Bounds on the charge gap of tetracene in the extended Hubbard model

The molecule is C₁₈H₁₂, with the SMILES c1ccc2cc3cc4ccccc4cc3cc2c1. Its 18 carbons, numbered in that order, have one π orbital each, and the 21 bonds are 1–2–…–18, 1–18, 4–17, 6–15 and 8–13. The Hamiltonian is H = −t Σ hᵢⱼ + U Σ nᵢ↑nᵢ↓ + V Σ (nᵢ − 1)(nⱼ − 1), where hᵢⱼ = Σσ (c†ᵢσ cⱼσ + h.c.) hops along a bond. Here t = 1, U = 6 and V = 1 on the bonds, so energies are in units of t.

E(N) is the lowest energy of this finite lattice model with N π electrons and any spin. We bound Δ = E(19) + E(17) − 2E(18), the model's ionization energy less its electron affinity.

Bounds are rounded outwards (lower ones down, upper ones up). Differences and percentages come from the printed numbers.

The Hückel levels are ±2.4667, ±2.1935, ±1.7775, ±1.4667, ±1.2950, ±1.1935, ±1, ±0.7775 and ±0.2950, so 18 free electrons close a shell below a gap of 0.5900. The graph is bipartite, so particle–hole symmetry gives E(19) = E(17) + 6.

energy | N = 17 | N = 18 | N = 19 | second difference
free electrons | −24.6358 | −24.9308 | −24.6358 | 0.5900
best determinant found (upper bounds) | −8.795 | −7.894 | −2.795 | 4.198
matrix-product state (upper bounds) | −11.397 | −9.753 | −5.397 | 2.712

To prove Δ > 0, lower bounds on E(17) and E(19) must add up to more than 2×(−9.753) = −19.506. For each N we minimize ⟨H⟩ over moments for which ⟨A†B⟩ is a positive semidefinite matrix and ⟨A†(Σnᵢ − N)⟩ = 0, averaging over the four permutations of the atoms that preserve H, and verify the dual solution in interval arithmetic. For N = 17 and 19 every multiplet has a member with total Sᶻ = ½, so that is fixed too. Rung 0 draws A and B from 1, cᵢσ, nᵢ, nᵢ↑nᵢ↓, cᵢ↑cᵢ↓ and the spins Sᵢ, and each later rung adds a family, all together with adjoints, spin-rotated images and i ↔ j.

rung | added | most moments | seconds | E(17) ≥ | E(18) ≥ | E(19) ≥ | Δ ≥ | Δ ≤
0 | – | 561 | 1.4 | −25.641 | −24.931 | −19.641 | −25.776 | 33.068
1 | nᵢ↓cᵢ↑ on the 18 atoms | 805 | 1.9 | −16.685 | −14.289 | −10.685 | −7.864 | 11.784
2 | c†ᵢσ cⱼσ′ and cᵢσ cⱼσ′ on the 21 bonds | 2607 | 44 | −14.359 | −12.181 | −8.359 | −3.212 | 7.568
3 | Sᶻᵢcⱼ↑ + S⁻ᵢcⱼ↓ on the 21 bonds | 3667 | 74 | −13.472 | −11.096 | −7.472 | −1.438 | 5.398

No rung decides the sign of Δ, which the trial states put at 2.712. The last brackets on the three energies are 2.075, 1.343 and 2.075 wide, which makes that on Δ 6.836 wide, or 252% of the trial states' |Δ|.

Rung 2 gives these bounds when it is told less about the sector.

rung 2 with | E(17) ≥ | E(18) ≥ | E(19) ≥ | Δ ≥ | Δ ≤
no condition on Sᶻ | −14.454 | −12.181 | −8.454 | −3.402 | 7.568
only ⟨Σnᵢ⟩ = N | −14.454 | −12.181 | −8.454 | −3.402 | 7.568

These are some of the last rung's uncertified moments, with the symmetry-averaged trial states' in brackets.

moment | N = 17 | N = 18 | N = 19
⟨n₁⟩ | 0.952 (0.967) | 1.000 (1.000) | 1.048 (1.033)
⟨n₃⟩ | 0.949 (0.962) | 1.000 (1.000) | 1.051 (1.038)
⟨n₄⟩ | 0.937 (0.941) | 1.000 (1.000) | 1.063 (1.059)
⟨n₅⟩ | 0.942 (0.913) | 1.000 (1.000) | 1.058 (1.087)
⟨n₆⟩ | 0.939 (0.935) | 1.000 (1.000) | 1.061 (1.065)
Σ⟨nᵢ↑nᵢ↓⟩ | 1.230 (1.391) | 1.561 (1.516) | 2.230 (2.391)

For other values of V rung 2 gives:

V | E(17) | E(18) | E(19) | Δ ≥ | trial Δ | Δ ≤
0 | [−12.783, −10.171] | [−10.776, −8.528] | [−6.783, −4.171] | −2.510 | 2.714 | 7.210
0.75 | [−13.928, −11.048] | [−11.795, −9.413] | [−7.928, −5.048] | −3.030 | 2.730 | 7.494
1.5 | [−15.309, −12.193] | [−13.042, −10.515] | [−9.309, −6.193] | −3.588 | 2.644 | 7.698
3 | [−21.886, −18.293] | [−19.403, −17.175] | [−15.886, −12.293] | −3.422 | 3.764 | 8.220
6 | [−72.023, −68.836] | [−74.909, −74.568] | [−66.022, −62.836] | 11.091 | 17.464 | 18.146